The best order of 7 unequal inverse-square repellers in a linear harmonic trap

7 classical particles move on the x axis: 2 of kind A (charge q = 1, trap energy 1.5x²), 3 of kind B (charge q = 2, trap energy 0.5x²) and 2 of kind C (charge q = 2, trap energy 2x²). A pair at distance r adds qq′/r². Find the order in the ground state, and enclose its energy E₀.

Bounds, including the cost of other orders, are rounded outwards (lower ones down, upper ones up), and the closest rival's energy down and its slack up. Percentages come from the printed bounds.

Clusters first. Write each trap energy as kx²/2. The k total 17, so Lagrange's identity bounds the trap energy below by Σ_pairs kk′r²/34, and each pair can be minimized alone.
pair | number | energy | best r | minimum
AA | 1 | (9/34)r² + 1/r² | 1.394 | 1.0290
AB | 6 | (3/34)r² + 2/r² | 2.182 | 0.8402
AC | 4 | (6/17)r² + 2/r² | 1.543 | 1.6803
BB | 3 | (1/34)r² + 4/r² | 3.415 | 0.6860
BC | 6 | (2/17)r² + 4/r² | 2.415 | 1.3720
CC | 1 | (8/17)r² + 4/r² | 1.707 | 2.7440
So E₀ ≥ 25.82. The sum of a triple's three such pair energies has the minimum (certified as below) AAB 2.992 (×3), AAC 5.273 (×2), BAB 2.425 (×6), BAC 4.205 (×12), CAC 7.195 (×2), BBB 2.521 (×1), BCB 3.565 (×6), BCC 6.062 (×3). Each pair lies in 5 triples, and dividing the total by 5 gives E₀ ≥ 28.20. The 35 clusters of 4, divided by 10, give 30.93. The 21 clusters of 5, divided by 10, give 33.65.

In a fixed order each pair energy is convex in x′ − x, so it lies above its tangent at trial positions, a constant force 2qq′/r³. The particles then decouple. With G the net force on one from the others, minimizing kx²/2 − Gx gives E ≥ E_trial − Σ (kx − G)²/(2k) for that whole order. Take BBCAACB at −3.61, −2.21, −0.98, −0.14, 0.53, 1.41, 2.93. For each later particle, a row gives the distance, the pair energy and the force on that particle.
B₁ | 1.4, 2.0408, 2.9155 | 2.63, 0.5783, 0.4398 | 3.47, 0.1661, 0.0957 | 4.14, 0.1167, 0.0564 | 5.02, 0.1587, 0.0632 | 6.54, 0.0935, 0.0286
B₂ | 1.23, 2.6439, 4.2991 | 2.07, 0.4668, 0.451 | 2.74, 0.2664, 0.1945 | 3.62, 0.3052, 0.1686 | 5.14, 0.1514, 0.0589
C₃ | 0.84, 2.8345, 6.7487 | 1.51, 0.8772, 1.1618 | 2.39, 0.7003, 0.586 | 3.91, 0.2616, 0.1338
A₄ | 0.67, 2.2277, 6.6498 | 1.55, 0.8325, 1.0741 | 3.07, 0.2122, 0.1382
A₅ | 0.88, 2.5826, 5.8696 | 2.4, 0.3472, 0.2894
C₆ | 1.52, 1.7313, 2.278
particle | G | kx | slack
B₁ | −3.5992 | −3.61 | 5.83×10⁻⁵
B₂ | −2.2566 | −2.21 | 0.00109
C₃ | −3.8914 | −3.92 | 0.000102
A₄ | −0.5667 | −0.42 | 0.00359
A₅ | 1.9035 | 1.59 | 0.0164
C₆ | 5.4835 | 5.64 | 0.00306
B₇ | 2.9269 | 2.93 | 4.81×10⁻⁶
The rows' pair energies sum to 3.1541 + 3.8337 + 4.6736 + 3.2724 + 2.9298 + 1.7313, and the trap adds 19.5983. The minimum for BBCAACB is therefore in [39.168, 39.194].

trial for BBCAACB | lower | upper | gap/E₀
equal spacing 1.1 from −3.6, matched to the equilibrium | 5 | 45 | 102%
equilibrium rounded to 0.1 | 33.8 | 39.4 | 14%
equilibrium rounded to 0.01 | 39.168 | 39.194 | 0.066%
equilibrium rounded to 0.001 | 39.192195 | 39.192226 | 7.9×10⁻⁵%
Measured from the final upper bound, the cluster bounds leave 34%, 28%, 21% and 14%.

The closest rival, BBACACB, taken at −3.58, −2.18, −1.13, −0.28, 0.54, 1.42, 2.95, has the unbalanced forces 0.02, 0.044, −0.126, −0.098, 0.165, 0.061, −0.046, so it can't go below its energy less its slack, 39.376 − 0.012 = 39.364. Certifying all 108 orders (up to reflection) at their equilibria, in interval arithmetic, took 0.2 s. The table has the lowest 14 and the highest two.
rank | order | spacings | E, at least
1 | BBCAACB | 1.40, 1.23, 0.84, 0.67, 0.87, 1.52 | 39.192222
2 | BBACACB | 1.40, 1.04, 0.85, 0.83, 0.88, 1.52 | 39.375
3 | BBAACCB | 1.40, 1.03, 0.70, 0.82, 1.05, 1.53 | 39.431
4 | BACACBB | 1.31, 0.89, 0.83, 0.85, 1.23, 1.40 | 39.645
5 | BAACCBB | 1.30, 0.73, 0.82, 1.01, 1.24, 1.40 | 39.922
6 | BACCABB | 1.32, 0.89, 0.99, 0.85, 1.05, 1.40 | 39.932
7 | BABACCB | 1.27, 0.83, 0.84, 0.81, 1.03, 1.52 | 43.58
8 | BABCACB | 1.27, 0.83, 1.00, 0.81, 0.87, 1.51 | 43.68
9 | BCAABCB | 1.51, 0.86, 0.66, 0.81, 0.99, 1.48 | 43.85
10 | BABCCAB | 1.27, 0.83, 1.01, 0.98, 0.88, 1.31 | 44.29
11 | BACABCB | 1.30, 0.87, 0.81, 0.81, 0.99, 1.48 | 44.36
12 | BCABACB | 1.50, 0.85, 0.78, 0.78, 0.85, 1.50 | 44.66
13 | BAACBCB | 1.29, 0.72, 0.80, 0.98, 0.99, 1.48 | 44.71
14 | BBBAACC | 1.34, 1.16, 0.90, 0.67, 0.81, 1.08 | 44.83
107 | ACBBBAC | 0.84, 0.88, 0.89, 0.89, 0.73, 0.84 | 66.48
108 | ACBBBCA | 0.84, 0.88, 0.89, 0.89, 0.88, 0.84 | 67.63
The first equilibrium's energy is at most 39.192223. So 39.192222 ≤ E₀ ≤ 39.192223, and the ground state is BBCAACB. Any inequivalent order costs at least 0.18 more, about 0.46% of E₀.